Glauber dynamics of a lattice gas on the three-leg tube

Every site of the three-leg tube (each site has 2 leg bonds and 2 rung bonds) has a particle (●) or none (○). A configuration's weight has a factor 0 per leg bond with both ends occupied, 3/2 per rung bond with both ends occupied and 1/5 per particle. At rate 1 each site is redrawn given the rest. Bound the generator's least nonzero decay rate Δ, for all large periodic systems whose length is a multiple of 6 cells.

All bounds and ranges are rounded outwards (lower limits down, upper ones up). The percentage width comes from the printed bounds.

Dobrushin's bound. A one-site difference between two coupled copies heals at rate 1. It spreads to a neighbour no faster than its influence, the total variation by which it changes that neighbour's law. So Δ ≥ 1 − Σ influence. Throughout, outside neighbours are treated as independent, even if shared or adjacent, which only adds cases. A site's law, as one neighbour (the partner) changes, with one row for each value of its odds:
other neighbours | odds ●:○ without the partner | P(●) if the partner is ●, ○ | influence
leg bond:
leg ●, rung ●● | 0:1 | 0, 0 | 0
leg ○, rung ●● | 9:20 | 0, 9/29 | 9/29
leg ○, rung ●○ | 3:10 | 0, 3/13 | 3/13
leg ○, rung ○○ | 1:5 | 0, 1/6 | 1/6
rung bond:
leg ●●, rung ● | 0:1 | 0, 0 | 0
leg ○○, rung ● | 3:10 | 9/29, 3/13 | 30/377
leg ○○, rung ○ | 1:5 | 3/13, 1/6 | 5/78
Here 1 − (2·9/29 + 2·30/377) gives Δ ≥ 83/377.

Pairs. Minus the generator is a sum H of projectors hₓ = 1 − (conditional average over site x), which commute unless adjacent, so H² ≥ H + Σ{h,h′} over bonds. Also {h,h′} ≥ −c(h + h′), with c the two sites' maximal correlation given the rest. The largest distinct values:
bond | their odds without each other | joint weights | c²
leg | 9:20, 9:20 | [[0,9], [9,20]] | 81²/(9·29·9·29) = 81/841
rung | 3:10, 3:10 | [[27,60], [60,200]] | 1800²/(87·260·87·260) = 900/142129
So the largest c on each bond equals the largest influence, and this gains nothing on Dobrushin.

The coefficient of h may depend on the other sites, which h leaves alone. An exact check shows {h,h′} + ah + a′h′ ≥ 0 with these a, listed by the site's odds without its partner, for partner ●, ○ (a dash where h vanishes):
leg bond: 9:20 → –, 0.32; 3:10 → –, 0.24; 1:5 → –, 0.17
rung bond: 3:10 → −0.03, 0.15; 1:5 → −0.06, 0.11
Over its bonds, a site's a add up to 2·0.32 − 2·0.03 = 0.58 amid leg ○○, rung ●●; 2·0.24 + 0.15 − 0.06 = 0.57 amid leg ○○, rung ●○; 2·0.17 + 2·0.11 = 0.56 amid leg ○○, rung ○○. The largest possible sum is 0.58, so Δ ≥ 0.42.

Clusters. A semidefinite program shares the products in H² among the bonds and the connected sets of k sites, so that each set's Σb{h,h′} + Σah is ≥ 0 for every boundary. Then Δ ≥ 1 − Σa, summed over the sets that contain a site.
k | shapes | boundary cases | Δ ≥ (each a constant) | Δ ≥ (each a depends on the neighbours) | unknowns in the latter | seconds
2 | 2 | 14 | 0.220 | 0.455 | 7 | 0.01
3 | 3 | 82 | 0.335 | 0.515 | 33 | 0.05
4 | 7 | 430 | 0.408 | 0.552 | 96 | 0.4
Without the positive products of non-neighbours, k = 4 gives 0.506.

Upper bound. Δ ≤ ⟨H²⟩/⟨H⟩ for any test function. Take Σεₓuₓ, with u = 1, 0 on ●, ○ and ε changing sign across leg bonds only. With dₓ = hₓuₓ, the ratio is 1 + 2Σ_bonds Re(ε*ε′)⟨dd′⟩/Σ_sites |ε|²⟨d²⟩. Each average lies between its extremes over all boundary conditions of a surrounding patch:
patch | ⟨d²⟩ | ⟨dd′⟩ leg | ⟨dd′⟩ rung | Δ ≤
8 sites (0.01 s) | 0.093 to 0.154 | 0.0103 to 0.0236 | −0.0105 to −0.0041 | 0.813
10 sites (0.02 s) | 0.104 to 0.139 | 0.0131 to 0.0236 | −0.00936 to −0.00513 | 0.738
14 sites (0.03 s) | 0.104 to 0.116 | 0.0161 to 0.019 | −0.00617 to −0.00513 | 0.634
20 sites (0.6 s) | 0.11 to 0.114 | 0.0168 to 0.0174 | −0.00589 to −0.00568 | 0.606
Per cell, the last is 1 + (−6·0.0168 − 6·0.00568)/(3·0.114). So 0.552 ≤ Δ ≤ 0.606, a width of 8.9% of the upper bound.